Building the Kantorovich potential of six dipoles on 12 sites of a honeycomb lattice

A finite lattice model has six dipoles, at most one per site. Along two unit vectors at 60°, the sites are A (3,0), B (4,0), C (2,1), D (4,1), E (5,1), F (2,2), G (3,2), H (0,3), J (1,3), K (3,3), L (4,3), M (1,4):

     A B
    C   D E
     F G
  H J   K L
     M

The dipolar pair energy 216/r³ is rounded to w = 216, 42, 27, 12, 8, 5, 5, 3, 3 at squared distances r² = 1, 3, 4, 7, 9, 12, 13, 16, 19. The mean occupations are ρ = A 0.9, B 0.7, C 0.9, D 0.4, E 0.3, F 0.5, G 0.4, H 0.8, J 0.5, K 0.2, L 0.1, M 0.3. A plan is a mixture of configurations (lists of occupied sites) with these means, and V is the least mean repulsion of any plan. No quantum state with these occupations has less.

The pair energies are
    B   C   D   E   F   G  H   J   K   L   M
A 216 216  42  12  42  27  8  12   8   5   5
B      42 216  42  27  42  5   8  12   8   5
C          27   8 216  42 27  42  12   5  12
D             216  42 216  5  12  42  27   8
E                  12  42  3   5  27  42   5
F                     216 42 216  42  12  42
G                         12  42 216  42  27
H                            216   8   3  42
J                                 27   8 216
K                                    216  42
L                                         12

Given any potential u on the sites, call a configuration's repulsion minus its sum of u its net energy. If c is the lowest of the 924 net energies, averaging gives V ≥ c + Σ u_i ρ_i. Start from u = 0. The lowest configuration is BCEHLM, so V ≥ c = 42 + 42 + 5 + 8 + 5 + 8 + 27 + 5 + 12 + 3 + 42 + 5 + 3 + 42 + 12 = 261.

If every lowest configuration has at most k dipoles in a set S, but ρ(S) > k, raising u on S by δ gains δ(ρ(S) − k), until a fuller configuration ties. Each step scans many sets for an S with a large gain. It lists the configurations that are lowest, then one that ties with them soonest and its present net energy.
1. S = ABCFHJ has ρ = 4.3 but gets 3 from BCEHLM. BCEHJL has 4 there, at 464, so δ = 203. Now u = (203, 203, 203, 0, 0, 203, 0, 203, 203, 0, 0, 0), c = −348, V ≥ 524.9.
2. S = ABCDFJ has ρ = 3.9 but gets at most 3 from BCEHJL, BCEHLM. ABCHJL has 4 there, at 821 − 203 − 203 − 203 − 203 − 203 = −194, so δ = 154. Now u = (357, 357, 357, 154, 0, 357, 0, 203, 357, 0, 0, 0), c = −810, V ≥ 663.5.
3. S = ABCDGM has ρ = 3.6 but gets at most 3 from ABCHJL, BCEHJL. ABCDJL has 4 there, at 886 − 357 − 357 − 357 − 154 − 357 = −696, so δ = 114. Now u = (471, 471, 471, 268, 0, 357, 114, 203, 357, 0, 0, 114), c = −1152, V ≥ 731.9.
4. S = ACDEFGK has ρ = 3.6 but gets at most 3 from ABCDJL, ABCHJL. ACDFHM has 4 there, at 776 − 471 − 471 − 268 − 357 − 203 − 114 = −1108, so δ = 44. Now u = (515, 471, 515, 312, 44, 401, 158, 203, 357, 44, 0, 114), c = −1284, V ≥ 758.3.
5. S = EGHKL has ρ = 1.8 but gets 1 from ABCDJL, ACDFHM. ABCEGJ has 2 there, at 798 − 515 − 471 − 515 − 44 − 158 − 357 = −1262, so δ = 22. Now u = (515, 471, 515, 312, 66, 401, 180, 225, 357, 66, 22, 114), c = −1306, V ≥ 775.9.
6. S = BCDEFGHKL has ρ = 4.3 but gets 4 from ABCDJL, ABCEGJ, ABCGHJ, ACDFHM. BCDFHM has 5 there, at 758 − 471 − 515 − 312 − 401 − 225 − 114 = −1280, so δ = 26. Now u = (515, 497, 541, 338, 92, 427, 206, 251, 357, 92, 48, 114), c = −1410, V ≥ 783.7.
7. S = EHKL has ρ = 1.4 but gets 1 from ABCDJL, ABCEGJ, ABCGHJ, ACDFHM, BCDFHM. ABCEFH has 2 there, at 918 − 515 − 497 − 541 − 92 − 427 − 251 = −1405, so δ = 5. Now u = (515, 497, 541, 338, 97, 427, 206, 256, 357, 97, 53, 114), c = −1415, V ≥ 785.7.
8. S = DEGHK has ρ = 2.1 but gets at most 2 from ABCDJL, ABCEFH, ABCEGJ, ABCEJK, ABCFHL, ABCGHJ, ACDFHM, BCDFHM. ACDHJK has 3 there, at 704 − 515 − 541 − 338 − 256 − 357 − 97 = −1400, so δ = 15. Now u = (515, 497, 541, 353, 112, 427, 221, 271, 357, 112, 53, 114), c = −1445, V ≥ 787.2.
9. S = ABDEFGHJKLM has ρ = 5.1 but gets 5 from ABCEFH, ABCEGJ, ABCEJK, ABCGHJ, ACDFHM, ACDHJK, BCDFHM. ABDFHM has 6 there, at 747 − 515 − 497 − 353 − 427 − 271 − 114 = −1430, so δ = 15. Now u = (530, 512, 541, 368, 127, 442, 236, 286, 372, 127, 68, 129), c = −1520, V ≥ 788.7.
10. S = L has ρ = 0.1 but gets none from ABCEFH, ABCEGJ, ABCEJK, ABCGHJ, ABDFHM, ACDFHM, ACDHJK, BCDFHM. ACDFHL has 1 there, at 719 − 530 − 541 − 368 − 442 − 286 − 68 = −1516, so δ = 4. Now u = (530, 512, 541, 368, 127, 442, 236, 286, 372, 127, 72, 129), c = −1520, V ≥ 789.1.
11. S = FGK has ρ = 1.1 but gets 1 from ABCEFH, ABCEGJ, ABCEJK, ABCGHJ, ABDFHM, ACDFHL, ACDFHM, ACDHJK, BCDFHM. ABEFHK has 2 there, at 506 − 530 − 512 − 127 − 442 − 286 − 127 = −1518, so δ = 2. Now u = (530, 512, 541, 368, 127, 444, 238, 286, 372, 129, 72, 129), c = −1522, V ≥ 789.3.

The lowest configurations can now be mixed into ρ, and such a plan attains the bound:
probability | configuration | repulsion | sum of u
0.3 | ABCGHJ | 957 | 2479
0.2 | ACDFHM | 776 | 2298
0.1 | ABCEGJ | 798 | 2320
0.1 | ABCEJK | 689 | 2211
0.1 | ABEFHK | 506 | 2028
0.1 | ACDFHL | 719 | 2241
0.1 | BCDFHM | 758 | 2280
Hence V = 0.3·957 + 0.2·776 + 0.1·798 + 0.1·689 + 0.1·506 + 0.1·719 + 0.1·758 = 789.3, which is 267.53 below the mean field, Σ_{i<j} w_ij ρ_i ρ_j = 1056.83. Relative to that 267.53, the gap was 197% initially, 21% after step 3, 2.1% after step 6, 0.22% after step 9 and 0.075% after step 10.